Weighted clusters for a compass-type model on a four-coordinated trigonal net, K = (1, 0.5)

Spins 1/2 with Pauli matrices σ = (X, Y, Z) sit on an infinite four-coordinated trigonal net. Its 3D cell has six sites (A1 to A6), and A4(−1,1,−1) is A4 shifted by (−1,1,−1) cells. Each cell's twelve bonds form two symmetry classes:
class 1, K₁ = 1: x-bonds A1–A4, A1–A4(−1,1,−1), A2–A3, A2–A3(−1,1,1), A5–A6, A5–A6(1,1,−1) (making chains)
class 2, K₂ = 0.5: y-bonds A1–A2, A3–A5, A4–A6; z-bonds A1–A2(0,0,−1), A3–A5(0,−1,0), A4–A6(1,0,0) (making chains)
H = Σ K σᵞᵢσᵞⱼ counts each bond once. Here γ is the bond's own axis. Bound the ground-state energy per site, e.

Bounds are rounded outwards (lower ones down, upper ones up). Gaps and percentages come from the printed numbers.

Let k₁, k₂ be the means of ⟨σᵞσᵞ⟩ over each class. Then e = k₁ + 0.5 k₂. A symmetry that permutes the bonds' axes permutes X, Y and Z with them, by a rotation that includes time reversal if the permutation is odd. A site's half of its bonds splits by axis into anticommuting sums, with norms (1, 0.25, 0.25) at A1. Their squares add, so e ≥ −√(1² + 0.25² + 0.25²) ≥ −1.0607.

Any state bounds e from above. These repeat a unit along the given cell vectors, perhaps with commuting or disjoint gates on top, so that interval arithmetic can evaluate them on the infinite lattice.
optimized unit | repeated by | e ≤
six unentangled spins | (1,0,0) (0,1,0) (0,0,1) | −1 + 10⁻⁶
six spins with 12 commuting gates exp(−iθSᶻSᶻ), one a bond, in local axes | (1,0,0) (0,1,0) (0,0,1) | −1.0310
one 12-site and one 6-site cluster | (1,1,1) (1,−1,0) (0,1,−1) | −1.0017
one 16-site and one 8-site cluster joined by four 4-site gates | (1,1,0) (1,0,−2) (1,−1,0) | −1.0064

For Anderson's cluster bound, spread one cell's total couplings, 6 for k₁ and 3 for k₂, over the matching terms in a cluster, to make an operator W. Averaged over its symmetry copies, ⟨W⟩ = 6e in the ground state, so e ≥ λ/6 for its lowest eigenvalue λ. The weights can be tuned, and other terms added with weights that cancel over equivalent places, since neither changes that average. These are five of 36 clusters tried with tuned weights, each the best trade-off of bound and simplicity in its size range, except II, picked as a weaker contrast:
I, A1 with its four neighbours: A1, A2, A2(0,0,−1), A4, A4(−1,1,−1)
II, a hexagon: A1, A2, A3, A5, A6, A4
III, a class-1 bond with its six neighbours: A1, A4, A2, A6, A2(0,0,−1), A6(1,0,0), A1(1,−1,1), A4(−1,1,−1)
IV, a class-1 bond with its six neighbours and two further sites: A1, A4, A2, A6, A2(0,0,−1), A6(1,0,0), A1(1,−1,1), A4(−1,1,−1), A2(1,−1,0), A6(0,1,−1)
V, a class-1 bond with its six neighbours and four further sites: A1, A4, A2, A6, A2(0,0,−1), A6(1,0,0), A1(1,−1,1), A4(−1,1,−1), A1(0,0,1), A4(−1,0,0), A2(1,−1,0), A6(0,1,−1)

The table has certified lower bounds on e, with the number of free weights in brackets. The gap is from a row's best bound to the best trial state's energy, relative to that energy's magnitude, 1.0310.
cluster | sites | bonds by class | equal weights | tuned weights | added pair terms | added four-site terms | gap | seconds
I | 5 | 2+2 | −1.0607 | none free | none free | none free | 2.9% | <0.1
II | 6 | 3+3 | −1.0774 | none free | none free | none free | 4.5% | <0.1
III | 8 | 3+4 | −1.0469 | −1.0368 (2) | −1.0368 (14) | not run | 0.56% | 0.2
IV | 10 | 3+6 | −1.0448 | −1.0353 (3) | −1.0353 (31) | not run | 0.42% | 0.4
V | 12 | 3+8 | −1.1486 | −1.0353 (4) | −1.0353 (43) | not run | 0.42% | 3
On IV, tuned weights close 69% of the gap from −1.0448 and added pair terms none. The 5 sites of I beat the 6 of II by 0.0167.

Number the sites of III from 1 to 8. Each row's terms share its weight evenly.
for | terms | equal weight | mean in a ground state of that W | tuned weight
k₁ | 1–2 | 2 | −0.932 | 5
k₁ | 1–8, 2–7 | 4 | −0.964 | 1
k₂ | 1–3, 2–4 | 1.5 | −0.187 | 1.5
k₂ | 1–5, 2–6 | 1.5 | −0.187 | 1.5
Equal weights let k₁ be −0.964 on 1–8 but −0.932 on the equivalent 1–2. Tuning gives these two terms the weights 0.50 and 5.0, and both means become −0.958 in a mixture of the tuned W's lowest states. With these rounded weights, interval Cholesky factorization proves W ≥ −6.2205, so e ≥ −1.0368.

The best lower bound is the table's entry for IV with tuned weights, whose certificate isn't printed. So −1.0353 ≤ e ≤ −1.0310, which is 0.0310 to 0.0353 below the unentangled state's −1. Diagonalizing 12 sites with periods (1,−1,0) (0,1,1) (0,1,−1) gives an uncertified −1.0314.
uncertified mean | optimum of cluster IV | best trial state | difference × coefficient in e
k₁ | −0.9607 | −0.9695 | −0.0088
k₂ | −0.1491 | −0.1231 | 0.0130
The last column adds up to 0.0042, which differs from cluster IV's gap of 0.0043 owing to rounding.

Retuning cluster IV, without added terms, at other values of K₂ gives these bounds, beside its uncertified means:
K₂ | e ≥ | k₁ | k₂
−0.1 | −1.0013 | −1.00 | 0.03
0.1 | −1.0013 | −1.00 | −0.03
0.3 | −1.0122 | −0.99 | −0.08
0.7 | −1.0723 | −0.92 | −0.22
0.9 | −1.1241 | −0.86 | −0.30
1.3 | −1.2718 | −0.70 | −0.44
Used as a trial state at another K₂, the original ground state has energy e + (k₂)(K₂ − 0.5), which can't be below that row's bound. Since e ≤ −1.0310, K₂ = 0.7 gives k₂ ≥ (−1.0723 + 1.0310)/0.2 ≥ −0.207 and K₂ = 0.3 gives k₂ ≤ (−1.0122 + 1.0310)/(−0.2) ≤ −0.094.